The 6dσ level of SH¹⁶⁺ at R = 2.5 bohr

An electron in ℝ³ has H = −½Δ − 16/r_A − 1/r_B in atomic units, with A and B fixed 2.5 apart. In ξ = (r_A+r_B)/2.5 and η = (r_B−r_A)/2.5, 6dσ has axial angular momentum m = 0, 3 nodes in ξ and 2 nodes in η. We enclose the 6dσ eigenvalue E.

Bounds are rounded outwards (lower ones down, upper ones up). Gaps and percentages come from the printed numbers, unless stated otherwise.

At R = 0 the level is the 6d state of charge 17, at −289/72. 4sσ, 5pσ and 6dσ never cross, so at large R they end at −8 (n = 4 on A), −128/25 (n = 5 on A) and −32/9 (n = 6 on A), 6dσ with parabolic numbers n₁ = 3, n₂ = 2.

With E = −(8/25)p², 2r_Ar_B(H−E) splits into
X = −∂(ξ²−1)∂ + p²(ξ²−1) − 42.5ξ on ξ > 1 and Y = −∂(1−η²)∂ + p²(1−η²) − 37.5η on |η| < 1.
Let α be X's fourth eigenvalue, and β Y's third. Both grow with p, and they cancel at the p of 6dσ. So any p and λ with α ≥ λ ≥ −β prove E ≥ −(8/25)p², and the reverse inequalities prove the reverse.

For a lower bound take p = 3.47 and λ = −10, and put ν = 42.5/2p = 2125/347 and x = 6.94(ξ−1). Expand in Laguerre functions, f = e^(−x/2) Σ cₖLₖ(x). X is the diagonal 13.88(k+1/2) − ν(ν−1) − 42.5, plus D†D with D = x d/dx + x/2 − 1778/347. D†D is a sum of squares that link neighbouring k. Dropping the squares that reach k ≥ 6 can only lower X + 10. It leaves a diagonal tail ≥ 26.3 and this form, exact in the proof and rounded here:
−56.94c₀² − 43.06c₁² − 29.18c₂² − 15.30c₃² − 1.418c₄² + 12.46c₅² + (5.124c₀ + c₁)² + (4.124c₁ + 2c₂)² + (3.124c₂ + 3c₃)² + (2.124c₃ + 4c₄)² + (1.124c₄ + 5c₅)².
Gaussian elimination, here and below on the exact form, gives the pivots −30.7 (c₀), −24.2 (c₁), −12.6 (c₂), 5.18 (c₃), 1.91 (c₄), 20.9 (c₅). Each negative one counts an eigenvalue under λ, and with 3 negative pivots, α ≥ −10.

On series Σ (2l+1)uₗPₗ(η) of Legendre polynomials, Y − 10 has the form Σ [(2l+1)(l²+l−47.5)uₗ² + 37.5(l+1)(uₗ−uₗ₊₁)² + 12.0409(l+1)(l+2)(uₗ−uₗ₊₂)²/(2l+3)]. Dropping the squares that reach l ≥ 10 leaves a tail ≥ 62.5 and this symmetric 10×10 band matrix:
l | diagonal | to l+1 | to l+2 | pivot
0 | −1.973 | −37.5 | −8.027 | −1.97
1 | −9.551 | −75 | −14.45 | 703
2 | 8.669 | −112.5 | −20.64 | 32.8
3 | 55.21 | −150 | −26.76 | −320
4 | 143.5 | −187.5 | −32.84 | 281
5 | 285.7 | −225 | −38.90 | 186
6 | 493.8 | −262.5 | −44.95 | 168
7 | 779.9 | −300 | −51.00 | 187
8 | 1099 | −337.5 | – | 300
9 | 1196 | – | – | 531
With 2 negative pivots, β ≥ 10 and E ≥ −(8/25)(3.47)² ≥ −3.854.

For an upper bound keep every square, but set the coefficients with k ≥ 6 or l ≥ 10 to zero, which can only raise α and β. At p = 3.45, λ = −10.2 and ν = 425/69, X + 10.2 gives
−57.18c₀² − 43.38c₁² − 29.58c₂² − 15.78c₃² − 1.979c₄² + 11.82c₅² + (5.159c₀ + c₁)² + (4.159c₁ + 2c₂)² + (3.159c₂ + 3c₃)² + (2.159c₃ + 4c₄)² + (1.159c₄ + 5c₅)² + (0.1594c₅)²,
with pivots −30.6 (c₀), −24.2 (c₁), −12.7 (c₂), 4.94 (c₃), 0.252 (c₄), −96.7 (c₅), so α < −10.2. Y − 10.2 gives Σ [(2l+1)(l²+l−47.7)uₗ² + 37.5(l+1)(uₗ−uₗ₊₁)² + 11.9025(l+1)(l+2)(uₗ−uₗ₊₂)²/(2l+3)]:
l | diagonal | to l+1 | to l+2 | pivot
0 | −2.265 | −37.5 | −7.935 | −2.27
1 | −10.32 | −75 | −14.28 | 611
2 | 7.339 | −112.5 | −20.40 | 29.9
3 | 53.33 | −150 | −26.45 | −360
4 | 141.1 | −187.5 | −32.46 | 269
5 | 282.7 | −225 | −38.45 | 176
6 | 490.3 | −262.5 | −44.44 | 143
7 | 775.9 | −300 | −50.41 | 70.7
8 | 1151 | −337.5 | – | −1101
9 | 1629 | – | – | 1943
With 3 negative pivots, β < 10.2 and E < −3.808.

Keeping N Laguerre and L Legendre terms, and tuning p, gives these bounds on E. The spreads are the distances between the two bounds on α, and on β, at the true p.
N | L | α spread | β spread | lower | upper | gap/(−E) | time
0 | 0 | – | – | −11.4 | none | – | 6 ms
5 | 4 | 0.2 | 37 | −5.70 | −2.60 | 81% | 8 ms
5 | 6 | 0.2 | 10 | −4.36 | −3.51 | 22% | 8 ms
5 | 8 | 0.2 | 2 | −3.95 | −3.79 | 4.2% | 8 ms
6 | 10 | 8×10⁻⁵ | 0.04 | −3.8340 | −3.8309 | 0.081% | 9 ms
6 | 12 | 8×10⁻⁵ | 0.0002 | −3.831316 | −3.831292 | 0.00063% | 8 ms
8 | 14 | 1×10⁻⁸ | 5×10⁻⁷ | −3.831296928 | −3.831296888 | 1.0×10⁻⁶% | 9 ms
The first row, with no squares, solves 14p + 21.25/p − 451.5625/p² = 74. With long cuts but one whole group of squares omitted, the bound is −7.02 without 37.5(1−η) (83% too low), −4.87 without D†D (27% too low) and −4.61 without p²(1−η²) (20% too low).

Uncertified, the eigenfunctions of X and Y for 6dσ have ⟨ξ⟩ = 1.961, ⟨ξ²⟩ = 4.633, ⟨η⟩ = 0.462 and ⟨η²⟩ = 0.334. So ⟨1/r_A⟩ = (4/5)(1.961 + 0.462)/(4.633 − 0.334) = 0.451, ⟨1/r_B⟩ = (4/5)(1.961 − 0.462)/(4.633 − 0.334) = 0.279. Their unrounded values give ⟨−½Δ⟩ = 3.66 and, by the virial theorem, dE/dR = 0.068.

Going through the components of 6d, cuts that reach a gap of 0.01% before rounding give:
level | ξ, η nodes | p | N | L | E
6dσ | 3, 2 | 3.5 | 6 | 11 | [−3.8316, −3.8312]
6dπ | 3, 1 | 3.4 | 6 | 10 | [−3.8030, −3.8028]
6dδ | 3, 0 | 3.4 | 5 | 8 | [−3.7812, −3.7808]
This proves 6dσ < 6dπ < 6dδ.